Contact forces on a line: energy bounds for AAAABC with masses 3 : 1 : 1

Particles on a continuous line, at zero total momentum, have H = Σpᵢ²/2mᵢ − Σgᵢⱼ δ(xᵢ − xⱼ), with ħ = 1, masses m_A = 3, m_B = 1 and m_C = 1, and couplings g_AA = 3, g_AB = 3, g_AC = 1 and g_BC = 1. Like particles are bosons. Bound the bottom E of the spectrum of AAAABC, and test its stability.

Bounds given as decimals are rounded outwards (lower ones down, upper ones up), and decimal values of ε down. Percentages come from the printed numbers.

Pairs. If the kinetic energy is shared out as Σaᵢⱼpᵢⱼ², with pᵢⱼ conjugate to xᵢ − xⱼ, each attractive pair contributes at least −g²/4a. With μ the reduced mass, the naive a = 1/(10μ) drops the pairs' overall motion, and Hall and Post's a = (mᵢ + mⱼ)/(2μΣm) does not. Their optimized version also mixes spectators' momenta into each pᵢⱼ (particles are numbered alphabetically). Percentages are gaps to the best upper bound, relative to its size.
The attractive pairs AA, AB, AC and BC get a = (1/15, 2/15, 2/15, 1/5) and E ≥ 6 × (−135/4) + 4 × (−135/8) + 4 × (−15/8) − 5/4 = −1115/4 (143%), or a = (1/7, 4/21, 4/21, 1/7) and E ≥ 6 × (−63/4) + 4 × (−189/16) + 4 × (−21/16) − 7/4 = −595/4 (30%). With p₁₂ = (p₁ − p₂)/2, p₁₅ = (p₁ − p₅)/2 + (5/21)(p₂ + p₃ + p₄) + (19/84)p₆, p₁₆ = (p₁ − p₆)/2 + (117/278)(p₂ + p₃ + p₄) + (58/139)p₅ and p₅₆ = (p₅ − p₆)/2 + (97/316)(p₁ + p₂ + p₃ + p₄), the shares can be a = (0.1516, 0.2076, 0.1266, 0.1356), rounded down, and E ≥ −142.2 (24%).

Orderings. Cut space into the orderings of the particles, and split each contact's g into shares y and y′ for the two orderings that meet there. In one ordering, give the particles numbers u that step up by y from left to right. Completing the squares |∂ᵢΨ + 2mᵢuᵢΨ|², with Σmu shifted to 0, absorbs those shares and leaves the energy ε = −2[Σmu² − (Σmu)²/Σm], so E ≥ min ε. One choice is y = g/2. Another is Barta's, 2mᵢuᵢ = −∂ᵢ ln ψ for ψ = exp(−Σκᵢⱼ|xᵢ − xⱼ|) with κ = μg, and then ε is ψ's local energy. Mirror images are counted together.
Here κ = 9/2 (AA), 9/4 (AB), 3/4 (AC) and 1/2 (BC).
ordering | ε for y = g/2 | 2mu from ψ | its ε
AAAABC | −3433/28 | −33/2, −15/2, 3/2, 21/2, 17/2, 7/2 | −463/4
AAAACB | −2761/28 | −33/2, −15/2, 3/2, 21/2, 5/2, 19/2 | −487/4
AAABAC | −4213/28 | −33/2, −15/2, 3/2, 4, 15, 7/2 | −427/4
AAABCA | −3265/28 | −33/2, −15/2, 3/2, 4, 2, 33/2 | −221/2
AAACAB | −2197/28 | −33/2, −15/2, 3/2, 1, 12, 19/2 | −499/4
AAACBA | −2929/28 | −33/2, −15/2, 3/2, 1, 5, 33/2 | −227/2
AABAAC | −631/4 | −33/2, −15/2, −1/2, 6, 15, 7/2 | −209/2
AABACA | −3541/28 | −33/2, −15/2, −1/2, 6, 2, 33/2 | −433/4
AABCAA | −3097/28 | −33/2, −15/2, −1/2, 1/2, 15/2, 33/2 | −439/4
AACAAB | −295/4 | −33/2, −15/2, −1/2, 3, 12, 19/2 | −251/2
AACABA | −2869/28 | −33/2, −15/2, −1/2, 3, 5, 33/2 | −457/4
ABAAAC | −4045/28 | −33/2, −5, −3, 6, 15, 7/2 | −109
ABAACA | −463/4 | −33/2, −5, −3, 6, 2, 33/2 | −451/4
ACAAAB | −2365/28 | −33/2, −2, −6, 3, 12, 19/2 | −124
BAAAAC | −3097/28 | −19/2, −12, −3, 6, 15, 7/2 | −481/4
Halving is limited by AABAAC, where u = (0, 3/2, 3, 9/2, 6, 13/2) and E ≥ −2[907/4 − (91/2)²/14] = −631/4 (37%). Barta's choice is limited by AACAAB, and gives E ≥ −251/2 (9.4%).

Best shares. Maximizing min ε, with y + y′ ≥ g at each contact, is a convex problem, whose solution is rounded here. The last column compares its multipliers with the orderings' probabilities in the best one-term trial state shown below, each rounded so that they add up to 1.
ordering | y | ε | probability
AAAABC | 1.5, 1.5, 1.5, 2.312, −2.022 | −114.9 | 0.162 / 0.172
AAAACB | 1.5, 1.5, 1.5, −0.423, 3.022 | −114.9 | 0.075 / 0.063
AAABAC | 1.5, 1.5, 1.746, 0.688, −0.606 | −114.9 | 0.100 / 0.112
AAABCA | 1.5, 1.5, 1.781, −0.795, 1.606 | −114.9 | 0.024 / 0.024
AAACAB | 1.5, 1.5, 0.254, 1.423, 2.372 | −114.9 | 0.042 / 0.035
AAACBA | 1.5, 1.5, 0.193, 1.795, 0.628 | −114.9 | 0.021 / 0.020
AABAAC | 1.5, 1.18, 1.254, 1.5, −0.584 | −114.9 | 0.092 / 0.103
AABACA | 1.5, 1.192, 1.219, 0.111, 1.584 | −114.8 | 0.022 / 0.022
AABCAA | 1.5, 1.214, 0.5, 0.889, 1.5 | −114.9 | 0.017 / 0.017
AACAAB | 1.5, 0.92, 0.746, 1.5, 2.383 | −114.9 | 0.038 / 0.033
AACABA | 1.5, 0.888, 0.807, 1.786, 0.617 | −114.9 | 0.020 / 0.019
ABAAAC | 0.613, 1.82, 1.5, 1.5, −0.572 | −114.9 | 0.105 / 0.115
ABAACA | 0.608, 1.808, 1.5, 0.112, 1.572 | −114.9 | 0.025 / 0.024
ACAAAB | 1.578, 0.08, 1.5, 1.5, 2.392 | −114.8 | 0.049 / 0.042
BAAAAC | 2.387, 1.5, 1.5, 1.5, −0.578 | −114.9 | 0.208 / 0.199
So E ≥ −114.9, and with six decimals in y, E ≥ −114.829 (0.078%, 0.2 s).

Upper bounds. The state exp(−Σ c × gap between neighbours) is continuous if each rate c depends only on the two groups that the gap separates, and an ordering then has weight Π1/c, as does its mirror image.
Barta's ψ has c = 33/2 (A|AAABC), 19/2 (B|AAAAC), 7/2 (C|AAAAB), 24 (AA|AABC), 43/2 (AB|AAAC), 37/2 (AC|AAAB), 12 (BC|AAAA), 45/2 (AAA|ABC) and 49/2 (AAB|AAC), and the weighted mean of its ε gives E ≤ −114.5. A sum of six such terms gives −114.739 (12 s).

Result. The same method bounds the fragments, whose energies are the break-up thresholds. For the whole cluster, −114.829 ≤ E ≤ −114.739. The thresholds obey E(AAAAB) ≥ −106.482, E(AAAAC) ≥ −73.259, E(AAAA) + E(BC) ≥ −67.750 and E(AAABC) ≥ −55.135, and the rest are no lower than the last, so AAAABC is stable by at least 8.2.